CH₃ torsion in 1,1-dibromo-1-chloroethane: the A–E splitting

The CH₃ group of 1,1-dibromo-1-chloroethane (SMILES CC(Cl)(Br)Br) turns about its C–C bond. In cm⁻¹, on 2π-periodic functions,

H = −5.23 d²/dφ² + V, V = 2074(1 − cos 3φ)/2 + 20(1 − cos 6φ)/2.

V was fitted to MP2/def2-TZVP energies along a relaxed scan, and F = 5.23 comes from the reduced moment of inertia; the rounded numbers define H.

H mixes the waves exp(imφ) only within a class of m modulo 3. Let E_A and E_E be the lowest levels for m ≡ 0 and m ≡ 1, and bound δ = E_E − E_A. All claims are about this model, not about experiment.

Bounds, including derived ones, are rounded outwards (lower ones down, upper ones up). Widths, ratios and the difference of two Ritz values come from the printed numbers.

With c = cos 3φ, V = 1057 − 1037c − 20c² ≥ 0. The positive function exp(bc) has local energy Hψ/ψ = V + 47.07(bc − b²(1 − c²)). At b = 3.25 that is 559.8231 − 884.0225c + 477.1769c², least at c = 0.926, so by Barta's inequality both levels are at least 150.38.

In plane waves the diagonal is 5.23m² + 1047, and m is coupled to m ± 3 by −518.5 and to m ± 6 by −5. For E_E keep the 7 waves m = −8, −5, −2, 1, 4, 7, 10, whose diagonal entries are 1381.72, 1177.75, 1067.92, 1052.23, 1130.68, 1303.27, 1570. The lowest eigenvector of this block is about (0.151, 0.350, 0.528, 0.565, 0.436, 0.242, 0.091), and gives E_E ≤ 163.3.

Since V ≥ 0 and E_E ≤ 163.3, on the omitted waves H − E_E is at least the diagonal matrix 5.23m² − 163.3, which is 469.53 at m = −11, 720.57 at m = 13, 861.78 at m = −14 and 1175.58 at m = 16, and larger beyond. Eliminating them (a Schur complement) therefore takes at most Σₘ H_am H_mb/(5.23m² − 163.3) from the block, as a matrix in a and b. The corners lose 518.5²/469.53 + 5²/861.78 = 572.61 at m = −8 and 518.5²/720.57 + 5²/1175.58 = 373.12 at m = 10; the off-diagonal entries beside them lose 5.52 and 3.60, and the diagonal loses 0.0532 at m = −5 and 0.0347 at m = 7. With 129.3 subtracted from its diagonal, the lowered block has the positive pivots 679.8, 644.5, 515.2, 392.9, 303.6, 265.5, 6.3. So E_E ≥ 129.3.

Keeping more waves of least |m| in each class gives (fewer than 3 do not bound δ, and are left out):

waves | E_A | E_E | δ | width/final δ | time
3 | ≤ 334.5 | ≤ 339.1 | no bound | – | 3 ms
5 | [−247, 195] | [−936, 198] | [−1131, 445] | 1.6×10¹¹ | 20 ms
7 | [140.5, 162.2] | [129.3, 163.3] | [−33, 23] | 5.8×10⁹ | 30 ms
9 | [155.1, 156.6] | [154.7, 156.8] | [−1.9, 1.7] | 3.7×10⁸ | 50 ms
11 | [155.864, 155.931] | [155.84, 155.96] | [−0.10, 0.10] | 2.1×10⁷ | 60 ms
13 | [155.8905, 155.8929] | [155.8899, 155.8939] | [−0.0030, 0.0034] | 660000 | 90 ms
15 | [155.891298, 155.891351] | [155.89128, 155.89139] | [−8×10⁻⁵, 10×10⁻⁵] | 19000 | 100 ms
17 | [155.89131205, 155.89131290] | [155.8913118, 155.8913137] | [−1.1×10⁻⁶, 1.7×10⁻⁶] | 290 | 100 ms
19 | [155.8913122307, 155.8913122407] | [155.891312237, 155.891312262] | [−0.4×10⁻⁸, 3.2×10⁻⁸] | 3.7 | 200 ms
21 | [155.891312232539, 155.891312232625] | [155.89131224217, 155.89131224240] | [9.54×10⁻⁹, 9.87×10⁻⁹] | 0.034 | 200 ms
23 | [155.89131223255264, 155.89131223255320] | [155.8913122422072, 155.8913122422089] | [9.6540×10⁻⁹, 9.6563×10⁻⁹] | 0.00024 | 300 ms
25 | [155.891312232552719, 155.891312232552722] | [155.891312242207501, 155.891312242207510] | [9.654779×10⁻⁹, 9.654791×10⁻⁹] | 1.2×10⁻⁶ | 300 ms

With 3 waves the omitted floor, 188.28 at |m| = 6, is not above the rounded upper bound 334.5, so E_A has no Schur bound. Barta's bound misses E_A by 5.5, or 5.7×10⁸ times δ, and the Schur bound overtakes it with 9 waves. The two levels' brackets separate with 21 waves. The difference of two Ritz values is no bound: with 19 waves it is 2.1×10⁻⁸. For 1,1-dibromo-1-chloroethane the splitting is 289.44 to 289.45 Hz, 1.85×10⁻⁹ of the free rotor's value 5.23 cm⁻¹.

Changing one thing at a time:

change | waves | E_A | δ | lower end/9.654779×10⁻⁹
CD₃ (F = 2.63) | 33 | [111.23, 111.24] | [1.428×10⁻¹³, 1.429×10⁻¹³] | 1.48×10⁻⁵
cos 6φ term dropped | 23 | [153.22, 153.23] | [1.09584×10⁻⁸, 1.09593×10⁻⁸] | 1.14
coefficient 2074 lowered to 1800 | 23 | [145.37, 145.38] | [5.289×10⁻⁸, 5.290×10⁻⁸] | 5.48
coefficient 2074 raised to 2400 | 25 | [167.56, 167.57] | [1.455×10⁻⁹, 1.456×10⁻⁹] | 0.151

Without the term in cos 6φ H is Mathieu's operator with q = 2074/47.07 ≈ 44.0620. The deep-well formula 282.42·√(2/π)·q^(3/4)·exp(−4√q) gives 1.134×10⁻⁸, which is 1.03 times the certified 1.09584×10⁻⁸.

Gaps and ratios use the printed bounds unless stated. Intermediate decimals and uncertified values are each rounded from full precision. The final splitting is the row with 25 waves.